Bose–Bose mixture on the breathing pyrochlore lattice at filling 1/2 + 1/2

Each site of the infinite breathing pyrochlore lattice (up and down tetrahedra share corners) holds any number of bosons a and b, with n = n_a + n_b. A site has 3 up bonds and 3 down bonds.
H = −Σ_up K_ij − 2 Σ_down K_ij + Σ u_i, with K_ij = a_i†a_j + b_i†b_j + h.c. and u = 6n_a(n_a − 1) + 6n_b(n_b − 1) + 3n_a n_b.
Bound e, the lowest energy per site at mean density ⟨n_a⟩ = 1/2 and ⟨n_b⟩ = 1/2.

Bounds and percentage ranges are rounded outwards (lower ends down, upper ends up). Gaps and other percentages come from the printed numbers.

Anderson's bound writes H as a sum of overlapping cluster Hamiltonians h, each at least its lowest level. A chemical potential handles the density: replacing u by v = u + 2.5n shifts e by 2.5. Each h conserves N = Σ n, so small N can be diagonalized (levels at or near the minimum are rounded down, to certified floors). For the tail of large N, h is bounded by a sum of one-site floors, since ±K_ij ≤ n_i + n_j, and minimizing over the composition gives u ≥ (15/4)n² − 6n.
An up bond has h = −K₁₂ + (1/9)(v₁ + v₂). On |a, b⟩, |ab, 0⟩ (symmetrized) it is [5/9, −2; −2, 8/9]. For N = 0…5 the lowest levels, with their (N_a, N_b), are 0, −0.722 (1, 0), −1.2848 (1, 1), −1.283 (2, 1), −1.115 (2, 2), −0.303 (3, 2). For whole n the floor is (5/12)n² − (25/18)n ≥ 0.7n − 151/60 on each end, so h ≥ 0.7N − 151/30, which is at least −0.8334 from N = 6 on.
A down bond has 2 times the h of an up bond.
So e ≥ −2.5 + 3/2 × (−1.2848) + 3/2 × (−2.5696) ≥ −8.282.

Trial states bound e from above. The best Gutzwiller product of one-site states that was found has probabilities P(0), P(1), … ≈ 0.284, 0.471, 0.208, 0.034, 0.003, <0.001, … with |⟨a⟩| = 0.68 and |⟨b⟩| = 0.68. From its unrounded amplitudes, on-site energy 1.9514 and hopping −8.313 give e ≤ −6.361. Products of clusters of 2 sites, holding 1/3 of the down bonds, give −6.385.

In the table, a cluster's bonds first have equal weights within a class, each with its share of its ends. Then each u, n_a, n_b and bond gets its own weight. The chemical potential is optimized for every entry. Sectors up to the listed N are certified one by one, on symmetric states, which hold the lowest level by Perron–Frobenius. A 4-clique is four mutually bonded sites. Gaps from the reweighted bounds to −6.385 are relative to T = 8.31, the size of the hopping energy in the cluster product.
clusters | sites | N ≤ | states in the largest sector | e ≥ (equal) | e ≥ (reweighted) | gap | seconds
bonds | 2, 2 | 18 | 50 | −8.282 | −8.282 | 23% | 2
pairs of adjacent bonds of one class | 3, 3 | 10 | 225 | −7.398 | −7.392 | 12% | 2
triangles | 3, 3 | 10 | 78 | −7.368 | −7.368 | 12% | 0.7
4-cliques | 4, 4 | 12 | 363 | −7.230 | −7.230 | 10% | 2

For the 4-cliques, leaving the weights of n or of u unoptimized gives −7.230 or −7.230. With all weights free, also making equivalent sites agree on every P(n) up to n = 4 adds nothing visible. Thus −7.230 ≤ e ≤ −6.385, and the Gutzwiller bound is too high by 0.28% to 11% of T.

With the hopping scaled by s, using reweighted 4-cliques:
s | e ≥ | Gutzwiller e ≤
1/4 | −1.094 | −0.712
1/2 | −3.015 | −2.391
3/4 | −5.090 | −4.319
5/4 | −9.404 | −8.464
3/2 | −11.599 | −10.604
2 | −16.024 | −14.949
As e is concave in s, the true hopping energy at s = 1 is at least (−16.024 + 6.385)/1 = −9.639 and at most (−6.385 + 1.094)/0.75 < −7.054.